Casimir bounds for a Heisenberg magnet on a graph of ten sites and 16 bonds

Site i has spin sᵢ and spin vector Sᵢ (ħ = 1). Enclose the lowest eigenvalue E₀ of
  (a) H = 3S₁·S₂ + 2S₁·S₃ + 2S₂·S₃ + 3S₃·S₄ + 4S₃·S₅ + 2S₄·S₅ + 2S₄·S₆ + 3S₅·S₆ + 3S₅·S₇ + 2S₆·S₇ + 3S₆·S₈ + 3S₇·S₈ + 2S₇·S₉ + 2S₈·S₉ + 4S₈·S₁₀ + 3S₉·S₁₀, with all spins 1/2
  (b) H = 3S₁·S₂ + 3S₁·S₃ + 3S₂·S₃ + S₃·S₄ + S₃·S₅ + S₄·S₅ + 3S₄·S₆ + 3S₅·S₆ + S₅·S₇ + 3S₆·S₇ + S₆·S₈ + 3S₇·S₈ + 3S₇·S₉ + S₈·S₉ + S₈·S₁₀ + S₉·S₁₀, with spin 1/2 on sites 1, 2, 3, 4, 7, 8 and 9; 1 on sites 5, 6 and 10

Bounds are rounded outwards (lower ones down, upper ones up). Percentages come from the rounded numbers as printed.

(a) Giving each term its own lowest eigenvalue, E₀ ≥ −129/4. Larger blocks can do better, and the addition of angular momenta solves some of them.

If the spins of two groups of sites add up to p ≥ q, the scalar product of their spin vectors is at least −q(p + 1). Allowing stars (a site with some of its neighbours), write H as the sum of the left sides in
  3S₁·S₂ ≥ −3·(1/2)·(3/2) = −9/4
  2S₃·(S₁ + S₂ + S₄ + S₅) ≥ −2·(1/2)·3 = −3
  S₄·(S₃ + S₆) ≥ −(1/2)·2 = −1
  2S₅·(S₃ + S₄ + S₆ + S₇) ≥ −3
  S₆·(S₄ + S₅ + S₇ + S₈) ≥ −(1/2)·3 = −3/2
  S₇·(S₅ + S₆ + S₈ + S₉) ≥ −3/2
  2S₈·(S₆ + S₇ + S₉ + S₁₀) ≥ −3
  S₉·(S₇ + S₁₀) ≥ −1
  2S₁₀·(S₈ + S₉) ≥ −2·(1/2)·2 = −2
The shared terms add up: 2 + 1 = 3 for S₃·S₄, S₅·S₆, S₅·S₇; 2 + 2 = 4 for S₃·S₅, S₈·S₁₀; 1 + 1 = 2 for S₄·S₆, S₆·S₇, S₇·S₉; 1 + 2 = 3 for S₆·S₈, S₇·S₈, S₉·S₁₀. So E₀ ≥ −73/4 = −18.25.

Over all pairs of a group with total spin S, Σ Sᵢ·Sⱼ = [S(S+1) − Σ sᵢ(sᵢ+1)]/2. Allowing fully connected groups, write H as the sum of the left sides in
  S₁·S₂ ≥ −(1/2)·(3/2) = −3/4
  S₃·(S₄ + S₅) ≥ −1
  S₅·(S₃ + S₆ + S₇) ≥ −(1/2)·(5/2) = −5/4
  2S₆·(S₄ + S₅ + S₈) ≥ −2·(1/2)·(5/2) = −5/2
  2S₇·(S₅ + S₆ + S₈ + S₉) ≥ −3
  S₈·(S₆ + S₇ + S₁₀) ≥ −5/4
  S₁₀·(S₈ + S₉) ≥ −1
  2[S₁·S₂ + S₁·S₃ + S₂·S₃] ≥ 2(3/4 − 3·(3/4))/2 = −3/2
  2[S₃·S₄ + S₃·S₅ + S₄·S₅] ≥ −3/2
  2[S₈·S₉ + S₈·S₁₀ + S₉·S₁₀] ≥ −3/2
Here 1 + 2 = 3 for S₁·S₂, S₃·S₄, S₅·S₆, S₅·S₇, S₉·S₁₀; 1 + 1 + 2 = 4 for S₃·S₅, S₈·S₁₀; 2 + 1 = 3 for S₆·S₈, S₇·S₈. So E₀ ≥ −61/4 = −15.25. Allowing bipartite blocks (two groups with every bond between them) gains nothing.

For an upper bound, take 3a + 3b + 3c + 2d, where a = (1,2)(3,4)(5,6)(7,9)(8,10), b = (1,2)(3,4)(5,7)(6,8)(9,10), c = (1,2)(3,5)(4,6)(7,8)(9,10), d = (1,2)(3,5)(4,6)(7,9)(8,10) are products of singlets (↑↓ − ↓↑)/√2. Between two of them, Sᵢ·Sⱼ is −3/4 or 3/4 times the overlap if their bonds link i to j in an odd or even number of steps, and otherwise 0. So
  ⟨a|H|a⟩ = (3/4)(−3 − 3 − 3 − 2 − 4) = −45/4
  ⟨a|b⟩ = 1/4, ⟨a|H|b⟩ = (3/16)(−3 − 3 − 3 − 3 + 2 − 3 − 3 − 2 + 2 − 4 − 3) = −69/16
  ⟨a|c⟩ = 1/4, ⟨a|H|c⟩ = (3/16)(−3 − 3 − 4 + 2 − 2 − 3 − 3 − 2 + 2 − 4 − 3) = −69/16
  ⟨a|d⟩ = 1/2, ⟨a|H|d⟩ = (3/8)(−3 − 3 − 4 + 2 − 2 − 3 − 2 − 4) = −57/8
  ⟨b|H|b⟩ = (3/4)(−3 − 3 − 3 − 3 − 3) = −45/4
  ⟨b|c⟩ = 1/4, ⟨b|H|c⟩ = (3/16)(−3 − 3 − 4 + 2 − 2 − 3 − 3 + 2 − 3 − 3 − 3) = −69/16
  ⟨b|d⟩ = 1/8, ⟨b|H|d⟩ = (3/32)(−3 − 3 − 4 + 2 − 2 − 3 − 3 + 2 − 3 − 3 − 2 + 2 − 4 − 3) = −81/32
  ⟨c|H|c⟩ = (3/4)(−3 − 4 − 2 − 3 − 3) = −45/4
  ⟨c|d⟩ = 1/2, ⟨c|H|d⟩ = (3/8)(−3 − 4 − 2 − 3 − 2 + 2 − 4 − 3) = −57/8
  ⟨d|H|d⟩ = (3/4)(−3 − 4 − 2 − 2 − 4) = −45/4
and ⟨H⟩ = [9·(−45/4) + 18·(−69/16) + 18·(−69/16) + 12·(−57/8) + 9·(−45/4) + 18·(−69/16) + 12·(−81/32) + 9·(−45/4) + 12·(−57/8) + 4·(−45/4)]/[9 + 18·(1/4) + 18·(1/4) + 12·(1/2) + 9 + 18·(1/4) + 12·(1/8) + 9 + 12·(1/2) + 4] = −27/2 = −13.5.

Hence −15.25 ≤ E₀ ≤ −13.5, a gap of 13% of the trial energy's depth below the spectrum's mean (at 0). Numerically (uncertified) E₀ ≈ −13.8189, so the lower bound has 82% of the slack.

(b) Term by term, E₀ ≥ −123/4.

Allowing stars, write H as the sum of the left sides in
  (3/2)S₁·(S₂ + S₃) ≥ −(3/2)·(1/2)·2 = −3/2
  (3/2)S₂·(S₁ + S₃) ≥ −3/2
  (1/2)S₃·(S₁ + S₂) ≥ −(1/2)·(1/2)·2 = −1/2
  S₃·(S₁ + S₂ + S₄ + S₅) ≥ −(1/2)·(7/2) = −7/4
  (1/2)S₄·(S₅ + S₆) ≥ −(1/2)·(1/2)·3 = −3/4
  (1/2)S₅·(S₄ + S₆) ≥ −(1/2)·1·(5/2) = −5/4
  (3/2)S₆·(S₄ + S₅) ≥ −(3/2)·1·(5/2) = −15/4
  S₆·(S₄ + S₅ + S₇ + S₈) ≥ −1·(7/2) = −7/2
  S₇·(S₆ + S₈ + S₉) ≥ −3/2
  S₇·(S₅ + S₆ + S₈ + S₉) ≥ −(1/2)·4 = −2
  S₈·(S₇ + S₉ + S₁₀) ≥ −3/2
  S₉·(S₇ + S₁₀) ≥ −5/4
Here 3/2 + 3/2 = 3 for S₁·S₂; 3/2 + 1/2 + 1 = 3 for S₁·S₃, S₂·S₃; 1/2 + 1/2 = 1 for S₄·S₅; 1/2 + 3/2 + 1 = 3 for S₄·S₆, S₅·S₆; 1 + 1 + 1 = 3 for S₆·S₇, S₇·S₈, S₇·S₉. So E₀ ≥ −83/4 = −20.75.

Allowing fully connected groups, write H as the sum of the left sides in
  S₃·S₅ ≥ −1
  S₄·(S₃ + S₆) ≥ −5/4
  S₆·(S₄ + S₅ + S₇ + S₈) ≥ −7/2
  S₇·(S₆ + S₈ + S₉) ≥ −3/2
  S₈·(S₇ + S₁₀) ≥ −5/4
  S₉·(S₇ + S₁₀) ≥ −5/4
  3[S₁·S₂ + S₁·S₃ + S₂·S₃] ≥ 3(3/4 − 3·(3/4))/2 = −9/4
  S₄·S₅ + S₄·S₆ + S₅·S₆ ≥ (3/4 − 3/4 − 2·2)/2 = −2
  S₅·S₆ + S₅·S₇ + S₆·S₇ ≥ (3/4 − 2·2 − 3/4)/2 = −2
  S₇·S₈ + S₇·S₉ + S₈·S₉ ≥ (3/4 − 3·(3/4))/2 = −3/4
Here 1 + 1 + 1 = 3 for S₄·S₆, S₅·S₆, S₆·S₇, S₇·S₈, S₇·S₉. So E₀ ≥ −67/4 = −16.75. Allowing bipartite blocks gains nothing.

For an upper bound, take the state with
  S₃ + S₆ (spin 3/2) and S₄ + S₅ (spin 3/2) coupled to spin 0, with scalar product −15/4
  S₇ + S₁₀ (spin 3/2) and S₈ + S₉ (spin 1) coupled to spin 1/2 up, with scalar product −5/2 and ⟨S₇ᶻ⟩ = 5/18, ⟨S₈ᶻ⟩ = ⟨S₉ᶻ⟩ = −1/6, ⟨S₁₀ᶻ⟩ = 5/9
  the singlet S₁·S₂ = −3/4
In a group of sites at its largest spin p, Sᵢ acts as sᵢ/p times the group's spin, and an inner bond gives sᵢsⱼ. The moments follow from a rule: if spins p and q are coupled to total spin S with Sᶻ = S, the first has the mean z component [S(S+1) + p(p+1) − q(q+1)]/(2S + 2). A bond between separate factors of the state gives ⟨Sᵢᶻ⟩⟨Sⱼᶻ⟩. This gives ⟨H⟩ = 3·(−3/4) − 5/12 − 5/6 + 1/2 + 3·(−5/6) + 3·(−5/3) + 3·(−5/12) + 3·(−5/12) + 1/4 − 5/6 − 5/6 = −173/12 ≤ −14.4166.

Hence −16.75 ≤ E₀ ≤ −14.4166, a gap of 16% of the trial energy's depth below the spectrum's mean (at 0). Numerically E₀ ≈ −14.8980, so the lower bound has 79% of the slack.